Freezing one spin at a time: a lower bound for a C₁₂H₁₂ dication with one square in the Hubbard model

The neutral parent is C₁₂H₁₂, with the SMILES [CH2]C=C1C(=CC=C)C(C=C)=C1[CH2]. Its 12 carbons, numbered in that order, have one π orbital each, and the 12 bonds are 1–2–…–7, 8–9–10, 11–12, 3–11, 4–8 and 8–11. The Hamiltonian is H = −t Σ hᵢⱼ + U Σ nᵢ↑nᵢ↓, where hᵢⱼ = Σσ (c†ᵢσ cⱼσ + h.c.) hops along a bond. Here t = 1 and U = 2, so energies are in units of t.

We bound E₀, the lowest energy of this finite lattice model with 10 π electrons, from below using only 12×12 matrices.

Bounds are rounded outwards (lower ones down, upper ones up), unless marked “about”. Gaps and percentages come from the printed numbers.

The Hückel levels are ±2.470, ±1.529, ±1.414, ±1, ±0.749 and 0 (twice), so 10 free electrons close a shell below a gap of 0.749. Minimizing the one-body part and the interaction separately gives about −14.32. From above, the best determinant found, which breaks spin symmetry with |n↑ − n↓| up to 0.30, gives −10.087 and a Lanczos vector of spin 0 over 627,264 determinants gives E₀ ≤ −10.896, a correlation energy of 0.809.

Every multiplet has a state with five electrons of each spin. Write H = H↑ + H↓, where H↑ has the up spins' one-body terms and half of the interaction. The down electrons don't move in H↑ (a Falicov–Kimball model), so its minimum is found by freezing them on five atoms, raising those by 1, and filling the lowest five levels. H↓ has the same minimum. There are 792 patterns, in 438 symmetry classes, and all were bounded in interval arithmetic in 0.03 s. These are the lowest eight and the highest two. A bond is cut if just one of its ends holds a frozen electron.

frozen on | equivalent patterns | bonds cut | moving electrons there | energy ≥
{1, 3, 7, 10, 12} | 2 | 7 | 1.00 | −5.8038
{1, 5, 7, 10, 12} | 1 | 6 | 0.99 | −5.7935
{1, 3, 8, 10, 12} | 1 | 9 | 1.07 | −5.7895
{1, 3, 7, 8, 12} | 2 | 9 | 1.05 | −5.7798
{1, 3, 5, 7, 10} | 2 | 8 | 1.06 | −5.7788
{1, 3, 7, 8, 10} | 1 | 9 | 1.07 | −5.7770
{1, 3, 5, 10, 12} | 2 | 8 | 1.06 | −5.7748
{1, 5, 7, 8, 12} | 2 | 8 | 1.05 | −5.7623
{4, 5, 6, 11, 12} | 1 | 5 | not unique | −5.1492
{2, 4, 6, 9, 11} | 1 | 12 | 1.58 | −5.1475

With {1, 3, 7, 10, 12} frozen, the filled levels are −2.285, −1.392, −1.086, −0.618 and −0.423, and the next is 0.534. Before rounding, the filled levels add up to the table's first energy, so E₀ ≥ 2×(−5.8038) = −11.6076. That closes 79% of the distance from −14.32 to the upper bound and leaves 88% of the correlation energy.

Nothing yet makes the frozen and the moving electrons share one density, as the two spins do at Sᶻ = 0 in any multiplet. Adding Σ wᵢ(nᵢ↑ − nᵢ↓) to H↑ and subtracting it from H↓ leaves H unchanged, and keeps the halves mirror images. A moving electron now pays wᵢ and a frozen one −wᵢ. The table gives mean densities per spin and atom for the pattern above, each rounded on its own, and tuned values of w, with w₁ = 0.

equivalent atoms | frozen | moving | trial state | w
1, 10 | 1 | 0.19 | 0.39 | 0
2, 9 | 0 | 0.65 | 0.45 | 0.11
3, 8 | 1/2 | 0.32 | 0.36 | 0.03
4 | 0 | 0.60 | 0.45 | 0.11
5 | 0 | 0.43 | 0.39 | 0.04
6 | 0 | 0.63 | 0.46 | 0.11
7 | 1 | 0.19 | 0.42 | 0.01
11 | 0 | 0.64 | 0.46 | 0.11
12 | 1 | 0.19 | 0.41 | 0

lowest patterns now | bonds cut | filled levels' sum ≥ | Σw over the pattern | energy ≥
{2, 3, 5, 7, 8} | 9 | −5.3030 | 0.22 | −5.5230
{1, 4, 7, 9, 11} | 10 | −5.1829 | 0.34 | −5.5229
{2, 3, 6, 8, 12} | 9 | −5.2418 | 0.28 | −5.5218
{3, 4, 6, 8, 12} | 8 | −5.2414 | 0.28 | −5.5214
{1, 5, 7, 9, 11} | 9 | −5.2502 | 0.27 | −5.5202
{2, 3, 5, 8, 9} | 8 | −5.1988 | 0.32 | −5.5188

So E₀ ≥ 2×(−5.5230) = −11.0460, and the gap shrinks by 79%, to 19% of the correlation energy. For other U and electron numbers N the same steps give:

U | N | a lowest pattern at w = 0 | bonds cut | E₀ ≥ | with tuned w | E₀ ≤ (determinant)
−4 | 10 | {2, 4, 6, 9, 11} | 12 | −27.775 | −27.152 | −25.454
0.5 | 10 | {1, 3, 8, 10, 12} | 9 | −13.505 | −13.335 | −13.256
4 | 10 | {1, 5, 7, 10, 12} | 6 | −10.088 | −9.298 | −7.109
8 | 10 | {1, 5, 7, 10, 12} | 6 | −8.661 | −7.747 | −4.927
16 | 10 | {1, 2, 9, 10, 12} | 3 | −7.741 | −6.939 | −4.270
2 | 8 | {1, 4, 7, 12} | 6 | −11.488 | −11.003 | −10.117
2 | 12 | {1, 3, 4, 6, 9, 11} | 10 | −9.984 | −9.984 | −8.868